Freezing one spin at a time: a lower bound for a nine-site piece of the triangular lattice in the Hubbard model

The sites, with one orbital each, lie on a triangular grid:

 1   2
   3   4   5   6
     7   8   9

The 15 nearest-neighbour bonds are 1–2–3–4–5–6, 7–8–9, 1–3, 2–4, 3–7, 4–7, 4–8, 5–8, 5–9 and 6–9. The Hamiltonian is H = −t Σ hᵢⱼ + U Σ nᵢ↑nᵢ↓, where hᵢⱼ = Σσ (c†ᵢσ cⱼσ + h.c.) hops along a bond. Here t = −1 and U = 6, so energies are in units of |t|.

We bound E₀, the lowest energy of this finite lattice model with eight electrons, from below using only 9×9 matrices.

Bounds are rounded outwards (lower ones down, upper ones up, after a tiny safety margin that can shift even round values), unless marked “about”. Gaps and percentages come from the printed numbers.

The one-electron levels are −2, −1.928, −1.315, −1, −0.383, −0.259, 0.951, 2.320 and 3.613, so eight free electrons close a shell below a gap of 0.617. Minimizing the one-body part and the interaction separately gives about −12.49. From above, the best determinant found, which breaks spin symmetry with |n↑ − n↓| up to 0.88, gives −5.159 and a Lanczos vector of spin 0 over 15,876 determinants gives E₀ ≤ −6.380, a correlation energy of 1.221.

Every multiplet has a state with four electrons of each spin. Write H = H↑ + H↓, where H↑ has the up spins' one-body terms and half of the interaction. The down electrons don't move in H↑ (a Falicov–Kimball model), so its minimum is found by freezing them on four sites, raising those by 3, and filling the lowest four levels. H↓ has the same minimum. There are 126 patterns, and all were bounded in interval arithmetic in <0.01 s. These are the lowest eight and the highest two. A bond is cut if just one of its ends holds a frozen electron.

frozen on | equivalent patterns | bonds cut | moving electrons there | energy ≥
{1, 2, 6, 7} | 1 | 8 | 0.32 | −4.0621
{1, 2, 6, 9} | 1 | 6 | 0.24 | −3.9733
{5, 6, 7, 9} | 1 | 6 | 0.33 | −3.9283
{1, 2, 3, 6} | 1 | 5 | 0.27 | −3.9225
{1, 4, 6, 7} | 1 | 10 | 0.41 | −3.9207
{1, 6, 7, 8} | 1 | 9 | 0.41 | −3.8980
{4, 6, 7, 9} | 1 | 9 | 0.38 | −3.8792
{1, 5, 6, 9} | 1 | 5 | 0.25 | −3.8712
{2, 4, 5, 7} | 1 | 9 | 0.43 | −2.8717
{3, 4, 5, 7} | 1 | 8 | 0.44 | −2.8374

With {1, 2, 6, 7} frozen, the filled levels are −1.833, −1.297, −0.769 and −0.163, and the next is 1.328. Before rounding, the filled levels add up to the table's first energy, so E₀ ≥ 2×(−4.0621) = −8.1242. That closes 71% of the distance from −12.49 to the upper bound and leaves 143% of the correlation energy.

Nothing yet makes the frozen and the moving electrons share one density, as the two spins do at Sᶻ = 0 in any multiplet. Adding Σ wᵢ(nᵢ↑ − nᵢ↓) to H↑ and subtracting it from H↓ leaves H unchanged, and keeps the halves mirror images. A moving electron now pays wᵢ and a frozen one −wᵢ. The table gives densities per spin and site for the pattern above, each rounded on its own, and tuned values of w, with w₁ = 0.

site | frozen | moving | trial state | w
1 | 1 | 0.04 | 0.47 | 0
2 | 1 | 0.11 | 0.45 | 0.05
3 | 0 | 0.86 | 0.45 | 0.13
4 | 0 | 0.76 | 0.42 | 0.13
5 | 0 | 0.66 | 0.45 | 0.11
6 | 1 | 0.05 | 0.46 | −0.02
7 | 1 | 0.12 | 0.43 | 0.03
8 | 0 | 0.64 | 0.42 | 0.11
9 | 0 | 0.76 | 0.44 | 0.05

lowest patterns now | bonds cut | filled levels' sum ≥ | Σw over the pattern | energy ≥
{2, 3, 4, 8} | 8 | −3.3515 | 0.42 | −3.7715
{5, 7, 8, 9} | 6 | −3.4701 | 0.3 | −3.7701
{1, 2, 5, 9} | 8 | −3.5599 | 0.21 | −3.7699
{1, 5, 8, 9} | 7 | −3.4948 | 0.27 | −3.7648
{5, 6, 7, 9} | 6 | −3.5935 | 0.17 | −3.7635
{1, 3, 4, 8} | 9 | −3.3883 | 0.37 | −3.7583

So E₀ ≥ 2×(−3.7715) = −7.5430, and the gap shrinks by 33%, to 95% of the correlation energy. For other U and electron numbers N the same steps give:

U | N | a lowest pattern at w = 0 | bonds cut | E₀ ≥ | with tuned w | E₀ ≤ (determinant)
−4 | 8 | {2, 3, 5, 9} | 10 | −23.265 | −22.803 | −21.257
0.5 | 8 | {1, 6, 7, 8} | 9 | −11.817 | −11.634 | −11.565
2 | 8 | {1, 4, 6, 7} | 10 | −10.236 | −9.781 | −8.854
4 | 8 | {1, 2, 6, 7} | 8 | −8.919 | −8.369 | −6.455
8 | 8 | {1, 2, 6, 7} | 8 | −7.587 | −7.044 | −4.592
16 | 8 | {1, 2, 6, 9} | 6 | −6.821 | −6.296 | −3.867
6 | 2 | {6} | 2 | −4.001 | −3.936 | −3.927
6 | 4 | {1, 6} | 4 | −7.444 | −6.945 | −6.242
6 | 6 | {1, 6, 9} | 5 | −9.225 | −8.351 | −7.071
6 | 10 | {2, 3, 6, 7, 8} | 10 | −2.076 | −1.887 | 0.308
6 | 12 | {2, 3, 5, 7, 8, 9} | 9 | 7.407 | 7.490 | 9.570
6 | 14 | {1, 2, 3, 4, 5, 8, 9} | 5 | 19.051 | 19.699 | 20.874